Sums of squares for a spin-½ chain of period two with XX, YY and XZ terms

Each cell n ∈ ℤ has two spins ½, with Pauli matrices (Xₙ, Yₙ, Zₙ) and (X′ₙ, Y′ₙ, Z′ₙ), and

H = Σₙ [−X′ₙXₙ₊₁ + 0.5 Y′ₙYₙ₊₁ − 0.5 XₙZ′ₙ].

Bound the ground-state energy per cell, e, by writing H as a constant plus squares.

Bounds are rounded outwards (lower ones down, upper ones up), but values after ≈ are rounded to the nearest. Gaps come from the printed numbers.

Term by term, e ≥ −2. Anticommuting terms do better: (−X′₁X₂ − 0.5X₁Z′₁)² = 1.25, which leaves 0.5Y′₁Y₂, so e ≥ −√1.25 − 0.5 ≥ −1.619.

A square A†A has a nonnegative mean, and a Pauli string's lies in [−1, 1]. Write ≃ for equality once summed over translates.
A = 3 − X₁Z′₁ − 2X′₁X₂ + Y′₁Y₂ has A†A = 15 − 6X₁Z′₁ − 12X′₁X₂ + 6Y′₁Y₂ + 4Z′₁Z₂.
The summand of H is then ≃ (1/12) A†A − 5/4 − (1/3) Z′₁Z₂, so e ≥ −5/4 − 1/3 = −19/12 ≈ −1.5833.

A better choice:
B = 12 − 3X₁Z′₁ + 11Y′₁Y₂ − 3X′₁Z′₂ has B†B = 283 − 72X₁Z′₁ + 264Y′₁Y₂ − 72X′₁Z′₂.
C = 8 − 2X₁Z′₁ − 8X′₁X₂ + X′₁Z′₂ + iZ′₁Y₂Z′₂ has C†C = 134 − 32X₁Z′₁ − 128X′₁X₂ + 2Y′₁Y₂ − 16X₂Z′₂ + 16X′₁Z′₂ ≃ 134 − 48X₁Z′₁ − 128X′₁X₂ + 2Y′₁Y₂ + 16X′₁Z′₂.
The summand of H is then ≃ (1/576) B†B + (1/128) C†C − 443/288 + (5/192) Y′₁Y₂, so e ≥ −443/288 − 5/192 = −901/576 ≈ −1.5642.

Matrix-product states of bond dimension χ give e ≤ −1.56201 (χ = 2) and −1.562160 (χ = 4 to 32). The best product state found has −1.118034, which puts the correlation energy at about 0.444126. Gaps to −1.562160 below are fractions of that.

A semidefinite program finds the best squares built from all strings, of limited length, in a window of sites (ordered 1, 1′, 2, …), with leftover terms of H bounded by their size:

most factors | most sites spanned | window | strings | e ≥ | gap | time
1 | 1 | 4 | 13 | −2 | 99% | 0.02 s
1 | 1 | 12 | 37 | −2 | 99% | 0.02 s
2 | 2 | 4 | 40 | −1.56245 | 0.065% | 0.04 s
2 | 2 | 10 | 112 | −1.562201 | 0.0092% | 0.07 s
2 | 3 | 6 | 100 | −1.562176 | 0.0036% | 0.1 s
3 | 3 | 4 | 112 | −1.56245 | 0.065% | 0.07 s
3 | 3 | 6 | 208 | −1.562165 | 0.0011% | 0.09 s
2 | 3 | 10 | 184 | −1.562171 | 0.0025% | 0.09 s
3 | 3 | 8 | 304 | −1.562161 | 0.00023% | 0.1 s

So −1.562161 ≤ e ≤ −1.562160. The lower bound comes from the row (3, 3, 8), by a separate certificate that is not printed.

uncertified mean | best row's optimum | trial state
X′ₙXₙ₊₁ | 0.969 | 0.969
Y′ₙYₙ₊₁ | −0.939 | −0.939
XₙZ′ₙ | 0.247 | 0.247
X′ₙZ′ₙ₊₁ | 0.237 | 0.237